A lower bound from overlapping impurity models for a C₁₄H₁₄ non-Kekulé diradical with one hexagon in the Hubbard model

The molecule is C₁₄H₁₄, with the SMILES [CH2]C=CC=Cc1ccc(C([CH2])=C)cc1. Its 14 carbons, numbered in that order, have one π orbital each, and the 14 bonds are 1–2–…–11, 13–14, 6–14, 9–13 and 10–12. The Hamiltonian is H = −t Σ hᵢⱼ + U Σ nᵢ↑nᵢ↓, where hᵢⱼ = Σσ (c†ᵢσ cⱼσ + h.c.) hops along a bond. Here t = 1 and U = 4, so energies are in units of t.

We bound E₀, the lowest energy of this finite lattice model with 14 π electrons, by writing H as small impurity models plus free electrons.

Bounds are rounded outwards (lower ones down, upper ones up). Gaps and their percentages come from the printed numbers.

The Hückel levels are ±2.259, ±1.878, ±1.607, ±1.122, ±1, ±0.728 and 0 (twice), so 14 free electrons leave an open shell, with two in the two orbitals at 0. The best determinant found, with Sᶻ = 1, gives −6.502 and a matrix-product state of bond dimension 320 gives E₀ ≤ −7.924. The difference, 1.422, serves as the correlation energy.

Let P be the spin-summed density matrix of free electrons at a temperature τ. For τ = 1, the best of seven tried for single atoms, the chemical potential is 0.00 and the occupations, each rounded from its full value, are 1.81, 1.73, 1.67, 1.51, 1.46, 1.35, 1.00 (×2), 0.65, 0.54, 0.49, 0.33, 0.27 and 0.19. In P, atom i is tied to just one other orbital, its bath fᵢ ∝ Σ Pᵢⱼcⱼ over j ≠ i. Since 4n↑n↓ = 2(n − 1)² + 2(n − 1), we take from H, for each atom, the two-orbital piece 2(nᵢ − 1)² − vΣσ(c†ᵢσfᵢσ + h.c.), with fᵢ normalized. What remains has no interaction, and the lowest energies of all the parts add up to a lower bound, although the fᵢ overlap. A piece's lowest energy is 1 − √(1 + 4v²). Below, fᵢ is row i of 100P, rounded and without its smallest entries, for the first of the equivalent atoms; v is tuned; and the slack is the piece's mean in the symmetry-averaged trial state less its bound.

atoms | fᵢ ∝ | v | energy ≥ | slack
1 | 43c₂ − 3c₄ | 0.42 | −0.3060 | 0.064
2 | 43c₁ + 40c₃ − 3c₅ | 0.69 | −0.7043 | 0.099
3 | 41c₄ + 40c₂ − 3c₆ | 0.6 | −0.5621 | 0.158
4 | 41c₃ + 41c₅ − 3c₁ − 3c₇ − 3c₁₄ | 0.59 | −0.5468 | 0.106
5 | 41c₄ + 38c₆ − 3c₂ − 2c₈ − 2c₁₃ | 0.57 | −0.5165 | 0.158
6 | 38c₅ + 38c₇ + 38c₁₄ − 5c₉ − 3c₃ | 0.76 | −0.8195 | 0.150
7, 14 | 41c₈ + 38c₆ − 5c₁₃ − 3c₄ − 2c₁₀ | 0.58 | −0.5316 | 0.110
8, 13 | 41c₇ + 39c₉ − 5c₁₄ − 3c₁₁ − 3c₁₂ − 2c₅ | 0.65 | −0.6402 | 0.103
9 | 39c₈ + 39c₁₃ + 36c₁₀ − 5c₆ | 0.62 | −0.5930 | 0.153
10 | 41c₁₁ + 41c₁₂ + 36c₉ − 2c₇ − 2c₁₄ | 0.93 | −1.1118 | 0.168
11, 12 | 41c₁₀ − 3c₈ − 3c₁₃ | 0.35 | −0.2207 | 0.096

The 14 pieces add up to at least −7.945. H's one-body matrix less theirs has eigenvalues e = ±0.517, ±0.302, ±0.143, ±0.036, ±0.002, ±0.001 and 0 (twice), and the remainder is Σ e(n − 1) over those orbitals. With 14 electrons Σ e(n − 1) is at least −2.003, so E₀ ≥ −2.003 − 7.945 = −9.948. The 14 pieces' slacks add up to 1.674, which is 83% of the 2.024 between this and the upper bound.

With P unrounded, τ sets how far the baths reach. A piece can also be a bond with its baths (orthogonalized to it and each other), any one-body terms and tuned shares of U. Each bound is found and verified in about 0.2 s for atoms and 0.9 s for bonds, and gaps are shares of the correlation energy.

τ | neighbours' share of Σ Pᵢⱼ², i ≠ j | E₀ ≥ from 14 atoms | gap | E₀ ≥ from 14 bonds | gap
0.1 | 90% | −10.881 | 208% | −9.450 | 107%
0.2 | 91% | −10.783 | 201% | −9.391 | 103%
0.3 | 93% | −10.567 | 186% | −9.239 | 92%
0.5 | 96% | −10.187 | 159% | −8.907 | 69%
0.7 | 98% | −10.010 | 147% | −8.685 | 54%
1 | 99% | −9.946 | 142% | −8.536 | 43%
2 | 99.9% | −9.995 | 146% | −8.714 | 56%

At τ = 1, the 17 connected triples with their baths (up to six orbitals, 32 s) give E₀ ≥ −8.251, a gap of 23%. Without baths, the bounds and gaps are −17.188 (651%) for atoms, −13.850 (417%) for bonds, −10.379 (173%) for triples and −8.876 (67%) for connected sets of four. At best, −8.251 ≤ E₀ ≤ −7.924. At other U, the best of those temperatures give:

U | best determinant | E₀ ≤ | τ | E₀ ≥ from atoms | gap | τ | E₀ ≥ from bonds | gap
0.5 | −15.5369 | −15.5804 | 0.2 | −15.9459 | 840% | 0.3 | −15.7160 | 312%
1 | −13.904 | −14.124 | 0.3 | −14.807 | 310% | 0.5 | −14.382 | 117%
2 | −10.769 | −11.569 | 0.5 | −12.869 | 163% | 0.7 | −12.013 | 56%
8 | −3.434 | −4.501 | 2 | −6.363 | 175% | 2 | −5.020 | 49%